Relaxation rate of a kinetically constrained spin chain

In equilibrium the sites of an infinite chain independently hold 0 or 1, with probabilities 2/3 and 1/3. Site i is redrawn at rate 1 in the surroundings 0·01, 0·10, 0·11, 1·00, 1·11 (the dot is site i), and is frozen otherwise. Bound the generator's gap Δ.

All bounds are rounded outwards (lower ones down, upper ones up). The percentage width comes from the printed bounds.

Minus the generator is H = Σhᵢ, where hᵢ = g(1 − average over site i), and the rate g depends on the context, which is written with a dot for that site. A site with 11 on its right is always mobile, so that string can spread to free any site, and only constants are invariant.

On 2 free sites (in parentheses) between fixed ones, the nonzero blocks of H are
0(00,01,11)01 (and 2 more with this spectrum): [[1,−1,0], [−2,3,−1], [0,−2,2]]/3, characteristic polynomial x(9x² − 18x + 7), eigenvalues 0, (3 − √2)/3, (3 + √2)/3
0(00,01,10,11)10: [[2,−1,−1,0], [−2,3,0,−1], [−2,0,2,0], [0,−2,0,2]]/3, characteristic polynomial x(x − 1)(3x² − 6x + 2), eigenvalues 0, (3 − √3)/3, 1, (3 + √3)/3
0(00,01,10,11)11: [[2,−1,−1,0], [−2,3,0,−1], [−2,0,3,−1], [0,−2,−2,4]]/3, eigenvalues 0, 1 (×2), 2
0(01,10,11)00: [[1,0,−1], [0,1,−1], [−2,−2,4]]/3, eigenvalues 0, 1/3, 5/3
1(00,01,10)01: [[2,−1,−1], [−2,2,0], [−2,0,2]]/3, eigenvalues 0, 2/3, 4/3
1(00,01,10,11)11: [[1,−1,0,0], [−2,3,0,−1], [0,0,1,−1], [0,−2,−2,4]]/3, characteristic polynomial x(x − 1)(3x² − 6x + 1), eigenvalues 0, (3 − √6)/3, 1, (3 + √6)/3

On 3 free sites, the slowest blocks of H are
0(000,001,010,011,100,101,110,111)01: [[1,−1,0,0,0,0,0,0], [−2,4,0,−1,0,−1,0,0], [0,0,1,0,0,0,−1,0], [0,−2,0,3,0,0,0,−1], [0,0,0,0,2,−1,−1,0], [0,−2,0,0,−2,4,0,0], [0,0,−2,0,−2,0,4,0], [0,0,0,−2,0,0,0,2]]/3, characteristic polynomial x(3x − 1)(x − 1)(81x⁵ − 459x⁴ + 918x³ − 750x² + 208x − 12), eigenvalues 0, 0.0773, 1/3, 0.383, 1, …
1(000,001,010,011,100,110,111)00: [[1,0,0,0,−1,0,0], [0,1,0,−1,0,0,0], [0,0,1,−1,0,0,0], [0,−2,−2,5,0,0,−1], [−2,0,0,0,3,−1,0], [0,0,0,0,−2,3,−1], [0,0,0,−2,0,−2,4]]/3, characteristic polynomial x(3x − 1)(3x − 5)(81x⁴ − 324x³ + 378x² − 132x + 5), eigenvalues 0, 0.0430, 1/3, 0.544, 1.18, …

Upper bounds. A test function Σₓe^(ikx)uₓ gives Δ ≤ f/S, its Dirichlet form over its variance, per site. Below, [w] is 1 where the string w occurs and 0 elsewhere. For u = [000000] at k = 0, f sums probability × rate × |change|² over one direction of each move that contributes: 00000(1→0)01 64/6561 × 2/3 × 4; 00000(1→0)1 32/2187 × 2/3 × 1; 10000(1→0)01 32/6561 × 2/3 × 1; 1(1→0)00000 32/2187 × 2/3 × 1. S is the Fourier sum of the covariances at all distances, and both come from unrounded values. The best few distinct bounds from each length of string, with k the best multiple of π/2 or π/3 for each u:
u | mean | covariance at distance 0, 1, … | k | S | f | Δ ≤
[0] | 2/3 | 2/9 | 0 | 2/9 | 10/81 | 5/9
[00] | 4/9 | 20/81, 8/81 | 0 | 4/9 | 52/243 | 13/27
[01] | 2/9 | 14/81, −4/81 | 0 | 2/27 | 10/243 | 5/9
[000] | 8/27 | 152/729, 80/729, 32/729 | 0 | 376/729 | 40/243 | 15/47
[100] | 4/27 | 92/729, −16/729, −16/729 | π/3 | 92/729 | 44/729 | 11/23
[0000] | 16/81 | 1040/6561, 608/6561, 320/6561, 128/6561 | 0 | 3152/6561 | 80/729 | 45/197
[00000] | 32/243 | 0.114, 0.0704, 0.0412, 0.0217, … | 0 | 7840/19683 | 160/2187 | 9/49
[000000] | 64/729 | 0.0801, 0.0508, 0.0313, 0.0183, … | 0 | 0.308 | 320/6561 | 0.159
Optimizing u on 2, 3, 7, 9 sites (2, 4, 64, 256 parameters, 0.3 s) gives Δ ≤ 0.475, 0.246, 0.108, 0.0875 at k = 0.

Lower bounds. Let εₘ be the least nonzero level of m consecutive terms with the worst fixed boundary. Terms more than 2 apart commute, so their products are ≥ 0, and ‖h‖ ≤ 1. Squaring the block and adding its translates, as Knabe did, then gives Δ ≥ (mεₘ − 2²)/(m − 2), which no length below makes positive. More flexibly, a semidefinite program makes Σᵢⱼhᵢhⱼ/(m − |i − j|) − γΣhᵢ/m + Y⊗1 − 1⊗Y ≥ 0 on the block, where Y acts on the excited states of m − 1 terms, within each class of strings that they connect. Over all translates Y cancels and only distant products are missing, so H² ≥ γH and Δ ≥ γ.
m | largest matrix | εₘ ≥ | that boundary | unknowns in Y | γ | seconds
3 | 8 | 0.0429 | 1…00 | 33 | fails (≈ −0.72) | 0.02
4 | 16 | 0.0306 | 1…00 | 196 | fails (≈ −0.22) | 0.05
5 | 32 | 0.0237 | 1…00 | 915 | fails (≈ −0.0083) | 0.4
6 | 64 | 0.0198 | 1…00 | 3906 | 0.00638 | 13
7 | 128 | 0.0172 | 1…00 | – | not run | 0.08
8 | 256 | 0.0153 | 1…00 | – | not run | 0.3

What mattered at m = 6. Each version of that inequality is limited by a worst block state (uncertified), whose products at distance 0, 1, … add up to about the best γ, in units of its energy. With Y = 0 it has 29, 16, 48, 6, 1, <1% of its energy on successive terms, whereas Y forces equal shares.
version | % of its energy in the leading contexts | products by distance | γ
Y = 0 | 1·00: 70, 1·11: 27, 0·10: 2, 0·11: 1, the rest: <1 | 1.000, −0.550, −0.840, 0.125, 0.006, 0.001 | none
no products beyond distance 2 | 0·01: 57, 0·10: 23, 0·11: 11, 1·00: 8, the rest: 1 | 1.000, −0.228, −0.960 | none
full | 1·00: 65, 0·10: 22, 1·11: 6, 0·11: 5, the rest: 2 | 1.0000, −0.9563, −0.0909, 0.0510, 0.0024, 0.0002 | 0.00638

So 0.00638 ≤ Δ ≤ 0.0875, a width of 93% of the upper bound.